Weighted clusters for the mixed-spin (1, 1/2) Heisenberg model on the pendant-spin Shastry–Sutherland lattice, J = (0.5, 1, 0.4)

Spins 1 (A sites) and 1/2 (B sites) sit on the infinite Shastry–Sutherland lattice with one extra site hanging from every site. Its 2D cell has eight sites (A1 to A4, B1 to B4), and A2(−1,0) is A2 shifted by (−1,0) cells. Each cell's 14 bonds form three symmetry classes:
class 1, J₁ = 0.5: A1–A2, A1–A2(−1,0), A1–A4, A1–A4(0,1), A2–A3, A2–A3(0,1), A3–A4, A3–A4(1,0) (making a connected net)
class 2, J₂ = 1: A1–A3(−1,1), A2–A4 (making dimers)
class 3, J₃ = 0.4: A1–B4, A2–B3, A3–B1, A4–B2 (to the pendant sites, making dimers)
H = Σ J Sᵢ·Sⱼ counts each bond once, with ħ = 1. Bound the ground-state energy per site, e.

Bounds are rounded outwards (lower ones down, upper ones up). Unless stated otherwise, gaps and percentages come from the printed numbers.

Let c₁, c₂, c₃ be the means of ⟨S·S⟩ over each class. Then e = 0.5 c₁ + 0.25 c₂ + 0.2 c₃. Adding angular momenta shows c₃ ≥ −1 on a bond and 2c₁ + c₂ ≥ −3 on a triangle (A1, A2, A4). Multiplying by 0.2 and 0.25 and summing gives e ≥ −0.9500.

Any state bounds e from above. These repeat a unit along the given cell vectors, perhaps with commuting or disjoint gates on top, so that interval arithmetic can evaluate them on the infinite lattice.
optimized unit | repeated by | e ≤
24 unentangled spins | (1,0) (0,3) | −0.475 + 10⁻⁶
24 spins with 42 commuting gates exp(−iθSᶻSᶻ), one a bond, in local axes | (1,0) (0,3) | −0.5763
two 12-site clusters | (1,0) (0,3) | −0.5955
two 12-site clusters joined by four 3-site gates | (1,0) (0,3) | −0.5983

For Anderson's cluster bound, spread one cell's total couplings, 4 for c₁, 2 for c₂ and 1.6 for c₃, over the matching terms in a cluster, to make an operator W. Averaged over its symmetry copies, ⟨W⟩ = 8e in the ground state, so e ≥ λ/8 for its lowest eigenvalue λ. The weights can be tuned, and other terms added with weights that cancel over equivalent places, since neither changes that average. These are six of 46 clusters tried with tuned weights, each the best trade-off of bound and simplicity in its size range, except VI, picked as a weaker contrast:
I, A1 with four of its six neighbours: A1, A3(−1,1), B4, A2(−1,0), A4(0,1)
II, a class-2 bond with four of its eight neighbours: A1, A3(−1,1), A2(−1,0), A4(0,1), B4, B1(−1,1)
III, A1 with its six neighbours and one further site: A1, A3(−1,1), B4, B1(−1,1), A2(−1,0), A4(0,1), A2, A4
IV, B1 with its one neighbour and eight further sites: B1, A3, A1(1,−1), B4(1,−1), A2(0,−1), A4(1,0), A2, A4, B2, B3
V, a class-2 bond with its eight neighbours: A1, A3(−1,1), A2(−1,0), A4(0,1), B4, B1(−1,1), A2, A4, A2(−1,1), A4(−1,1)
VI, a class-2 bond with four of its eight neighbours and four further sites: A1, A3(−1,1), A2(−1,0), A4(0,1), B4, B1(−1,1), B2(0,1), B3(−1,0), A2(0,1), A4(−1,0)

The table has certified lower bounds on e, with the number of free weights in brackets. The gap is from a row's best bound to the best trial state's energy, relative to that energy's magnitude, 0.5983.
cluster | sites | bonds by class | equal weights | tuned weights | added pair terms | added four-site terms | gap | seconds
I | 5 | 4+1+1 | −0.7428 | −0.7379 (1) | −0.7154 (2) | none free | 20% | <0.1
II | 6 | 4+1+2 | −0.7036 | none free | none free | none free | 18% | 0.1
III | 8 | 6+2+2 | −0.7643 | −0.6803 (4) | −0.6668 (9) | −0.6659 (19) | 11% | 1
IV | 10 | 6+2+4 | −0.7396 | −0.6719 (5) | −0.6645 (13) | −0.6629 (32) | 11% | 6
V | 10 | 8+3+2 | −0.7679 | −0.6683 (2) | −0.6606 (4) | not run | 10% | 3
VI | 10 | 4+3+4 | −0.8991 | −0.7034 (2) | −0.6954 (4) | none free | 16% | 2
On V, tuned weights close 59% of the gap from −0.7679 and added pair terms 4.5%. The 8 sites of III beat the 10 of VI by 0.0295.

Number the sites of V from 1 to 10. Each row's terms share its weight evenly.
for | terms | equal weight | mean in a ground state of that W | tuned weight
c₁ | 1–3, 1–4, 2–3, 2–4 | 2 | −1.127 | 2.67
c₁ | 1–7, 1–8, 2–9, 2–10 | 2 | 0.000 | 1.33
c₂ | 1–2 | 2/3 | 0.388 | 1.54
c₂ | 7–8, 9–10 | 4/3 | −2.000 | 0.46
c₃ | 1–5, 2–6 | 1.6 | −0.925 | 1.6
Equal weights let c₂ be −2.000 on 7–8 but 0.388 on the equivalent 1–2. Tuning gives these two terms the weights 0.23 and 1.5, and both means become −1.000 in a mixture of the tuned W's lowest states. For total Sᶻ = 0, 1, 2, 3, 4, W's lowest levels are −5.3457, −5.3457, −5.3457, −5.3437, −5.1311, and no other sector goes below the least of them. With these rounded weights, interval Cholesky factorization proves W ≥ −5.3458, so e ≥ −0.6683.

That optimum still tells apart operators that the lattice makes equivalent. Added terms equalize the sets (a) and (b) in turn.
set | added terms | mean just before its turn | weight
(a) | (S·S)² on 1–2 | 1.832 | 0.1
(a) | (S·S)² on 7–8, 9–10 | 1.000 | −0.1
(b) | (S·S)² on 1–3, 1–4, 2–3, 2–4 | 1.444 | −0.14
(b) | (S·S)² on 1–7, 1–8, 2–9, 2–10 | 1.486 | 0.14
The five earlier weights are now 2.35, 1.65, 1.67, 0.33, 1.6. With this rounding, W ≥ −5.2847, so e ≥ −0.6606, a gain of 0.0077. With unrounded weights, the two steps bring 95% and 5% of the gain.

So −0.6606 ≤ e ≤ −0.5983, which is 0.1233 to 0.1856 below the unentangled state's −0.475.
uncertified mean | optimum of cluster V | best trial state | difference × coefficient in e
c₁ | −0.4346 | −0.2217 | 0.1065
c₂ | −1.1691 | −1.3657 | −0.0492
c₃ | −0.7546 | −0.7306 | 0.0048
The last column adds up to 0.0621, which differs from cluster V's gap of 0.0623 owing to rounding.

Retuning cluster IV, without added terms, at other values of J₁ gives these bounds, beside its uncertified means:
J₁ | e ≥ | c₁ | c₂ | c₃
−0.1 | −0.5868 | 0.03 | −1.72 | −0.76
0.1 | −0.5869 | −0.04 | −1.72 | −0.76
0.3 | −0.6054 | −0.17 | −1.58 | −0.80
0.7 | −0.8162 | −0.84 | −0.35 | −0.71
0.9 | −1.0079 | −1.06 | 0.32 | −0.66
1.3 | −1.4710 | −1.21 | 0.85 | −0.54
Used as a trial state at another J₁, the original ground state has energy e + (c₁)(J₁ − 0.5), which can't be below that row's bound. Since e ≤ −0.5983, J₁ = 0.9 gives c₁ ≥ (−1.0079 + 0.5983)/0.4 ≥ −1.024 and J₁ = 0.1 gives c₁ ≤ (−0.5869 + 0.5983)/(−0.4) ≤ −0.028.